A sum of squares for the Hubbard model on an open chain of four sites

The operator cᵢσ removes an electron of spin σ, with nᵢσ = c†ᵢσcᵢσ and nᵢ = nᵢ↑ + nᵢ↓. Summing over both spins, over all sites and over the bonds 1–2, 2–3, 3–4, H = −Σ t(c†ᵢσcⱼσ + h.c.) + Σ U nᵢ↑nᵢ↓. There are N particles. Enclose the lowest eigenvalue E₀ for
  t = 1; U = 8; N = 2

Bounds are rounded outwards (lower ones down, upper ones up). Unless stated otherwise, percentages come from the rounded numbers as printed.

The aim is to write the energy as a constant plus squares A†A, whose means cannot be negative. H is unchanged by complex conjugation, ↑ ↔ ↓ and the site permutation (1 4)(2 3). Average the ground state over the group that these generate, and write ≃ between operators that then have equal means. Then H ≃ −8c†₁↑c₂↑ − 4c†₂↑c₃↑ + 16n₁↑n₁↓ + 16n₂↑n₂↓. Take
  A₁ = 4 − 3n₂↑ − 5n₃↑ + n₄↑ − 3c†₂↓c₃↓ + 4c†₃↑c₄↑ − 3c†₃↓c₂↓ − 4c†₄↑c₃↑ − 8n₁↑n₁↓ + 12n₄↑n₄↓
    A₁†A₁ = 16 − 15n₂↑ + 9n₂↓ + n₃↑ + 9n₃↓ + 25n₄↑ + 30n₂↑n₃↑ − 6n₂↑n₄↑ − 18n₂↓n₃↓ − 42n₃↑n₄↑ + 264n₄↑n₄↓ + 48n₁↑n₁↓n₂↑ + 80n₁↑n₁↓n₃↑ − 16n₁↑n₁↓n₄↑ − 72n₂↑n₄↑n₄↓ − 120n₃↑n₄↑n₄↓ − 192n₁↑n₁↓n₄↑n₄↓ − (24c†₂↓c₃↓ + 24c†₃↑c₄↑ − 18n₂↑c†₂↓c₃↓ − 30n₃↑c†₂↓c₃↓ + 6n₄↑c†₂↓c₃↓ + 48n₄↓c†₃↑c₄↑ − 48n₁↑n₁↓c†₂↓c₃↓ + 72n₄↑n₄↓c†₂↓c₃↓ + h.c.) ≃ 16 + 25n₁↑ + 4n₂↑ − 48c†₁↑c₂↑ − 48c†₂↑c₃↑ + 264n₁↑n₁↓ − 42n₁↑n₂↑ − 6n₁↑n₃↑ + 12n₂↑n₃↑ − 96n₁↑c†₁↓c₂↓ − 12n₁↑c†₂↓c₃↓ + 96n₂↑c†₂↓c₃↓ − 72n₁↑n₁↓n₂↑ + 8n₁↑n₁↓n₃↑ − 16n₁↑n₁↓n₄↑ − 48n₁↑n₁↓c†₂↑c₃↑ − 192n₁↑n₁↓n₄↑n₄↓
  A₂ = 2n₂↑ − n₄↓ − 2c†₂↑c₃↑ + 8n₂↑n₂↓ − 4n₄↑n₄↓
    A₂†A₂ = 4n₂↑ + 4n₃↑ + n₄↓ + 96n₂↑n₂↓ − 4n₂↑n₃↑ − 4n₂↑n₄↓ + 24n₄↑n₄↓ − 16n₂↑n₂↓n₄↓ − 16n₂↑n₄↑n₄↓ − 64n₂↑n₂↓n₄↑n₄↓ − (4c†₂↑c₃↑ + 16n₂↓c†₂↑c₃↑ − 2n₄↓c†₂↑c₃↑ − 8n₄↑n₄↓c†₂↑c₃↑ + h.c.) ≃ n₁↑ + 8n₂↑ − 8c†₂↑c₃↑ + 24n₁↑n₁↓ − 4n₁↑n₃↓ + 96n₂↑n₂↓ − 4n₂↑n₃↑ + 4n₁↑c†₂↓c₃↓ − 32n₂↑c†₂↓c₃↓ − 16n₁↑n₁↓n₃↑ − 16n₁↑n₃↑n₃↓ + 16n₁↑n₁↓c†₂↑c₃↑ − 64n₁↑n₁↓n₃↑n₃↓
  A₃ = c†₄↑c₃↓ − c†₄↑c₄↓ (a G condition, as squares of one-body operators are called)
    A₃†A₃ = n₃↓ + n₄↓ − n₃↓n₄↑ − n₄↑n₄↓ − (c†₃↓c₄↓ − n₄↑c†₃↓c₄↓ + h.c.) ≃ n₁↑ + n₂↑ − 2c†₁↑c₂↑ − n₁↑n₁↓ − n₁↑n₂↓ + 2n₁↑c†₁↓c₂↓
  (Σn − 2) ≃ −2 + 4n₁↑ + 4n₂↑, whose mean is 0
Let W = A₁†A₁ + 3A₂†A₂ + 48A₃†A₃ − 19(Σn − 2), and compare it with the energy term by term:
operator | coefficient in W | in 18H
c†₁↑c₂↑ | −48 + 48·(−2) = −144 | −144
c†₂↑c₃↑ | −48 + 3·(−8) = −72 | −72
n₁↑n₁↓ | 264 + 3·24 + 48·(−1) = 288 | 288
n₂↑n₂↓ | 3·96 = 288 | 288
n₂↑ | 4 + 3·8 + 48 − 19·4 = 0 | 0
n₁↑ | 25 + 3 + 48 − 19·4 = 0 | 0
n₂↑n₃↑ | 12 + 3·(−4) = 0 | 0
n₁↑n₃↑ | −6 | 0
n₂↑c†₂↓c₃↓ | 96 + 3·(−32) = 0 | 0
n₁↑n₁↓n₂↑ | −72 | 0
n₁↑n₁↓n₃↑ | 8 + 3·(−16) = −40 | 0
n₁↑n₂↑ | −42 | 0
n₁↑c†₂↓c₃↓ | −12 + 3·4 = 0 | 0
n₁↑n₁↓n₄↑ | −16 | 0
n₁↑n₁↓c†₂↑c₃↑ | −48 + 3·16 = 0 | 0
n₁↑c†₁↓c₂↓ | −96 + 48·2 = 0 | 0
n₁↑n₁↓n₄↑n₄↓ | −192 | 0
n₁↑n₃↓ | 3·(−4) = −12 | 0
n₁↑n₃↑n₃↓ | 3·(−16) = −48 | 0
n₁↑n₁↓n₃↑n₃↓ | 3·(−64) = −192 | 0
n₁↑n₂↓ | 48·(−1) = −48 | 0
1 | 16 − 19·(−2) = 54 | 0
So 18H ≃ W − 54 + 42n₁↑n₂↑ + 48n₁↑n₂↓ + 6n₁↑n₃↑ + 12n₁↑n₃↓ + 72n₁↑n₁↓n₂↑ + 40n₁↑n₁↓n₃↑ + 16n₁↑n₁↓n₄↑ + 48n₁↑n₃↑n₃↓ + 192n₁↑n₁↓n₃↑n₃↓ + 192n₁↑n₁↓n₄↑n₄↓. As ⟨W⟩ ≥ 0 and products of n's have means in [0, 1] and the other terms in [−½, ½], E₀ ≥ −3.

For an upper bound, take the state (unnormalized; a ket lists its sites' occupations 0, ↑, ↓ or 2, and its own creation operators stand in the order of those sites, ↑ before ↓):
  |↑↓00⟩ + 2|↑0↓0⟩ + 2|↑00↓⟩ − |↓↑00⟩ − 2|↓0↑0⟩ − 2|↓00↑⟩ + 2|0↑↓0⟩ + 2|0↑0↓⟩ − 2|0↓↑0⟩ − 2|0↓0↑⟩ + |00↑↓⟩ − |00↓↑⟩ on sites 1, 2, 3 and 4, with ⟨c†₁↑c₂↑⟩ = ⟨c†₁↓c₂↓⟩ = ⟨c†₃↑c₄↑⟩ = ⟨c†₃↓c₄↓⟩ = 2/9, ⟨c†₂↑c₃↑⟩ = ⟨c†₂↓c₃↓⟩ = 1/9, ⟨n₁↑n₁↓⟩ = ⟨n₂↑n₂↓⟩ = ⟨n₃↑n₃↓⟩ = ⟨n₄↑n₄↓⟩ = 0
This gives −8·(2/9) − 4·(1/9) = −20/9 from the hopping and 0 from the interaction. So ⟨H⟩ = −20/9 ≤ −2.2222.

Hence −3 ≤ E₀ ≤ −2.2222, a gap of 35% of the energy that the trial state gains by hopping (2.222). Numerically (uncertified) E₀ ≈ −2.4609, so the lower bound has 69% of the slack. Of the unrounded lower bound's slack in the ground state, in shares rounded to add up, the squares in turn hold 44%, 18%, 6%, and the leftover terms 32%.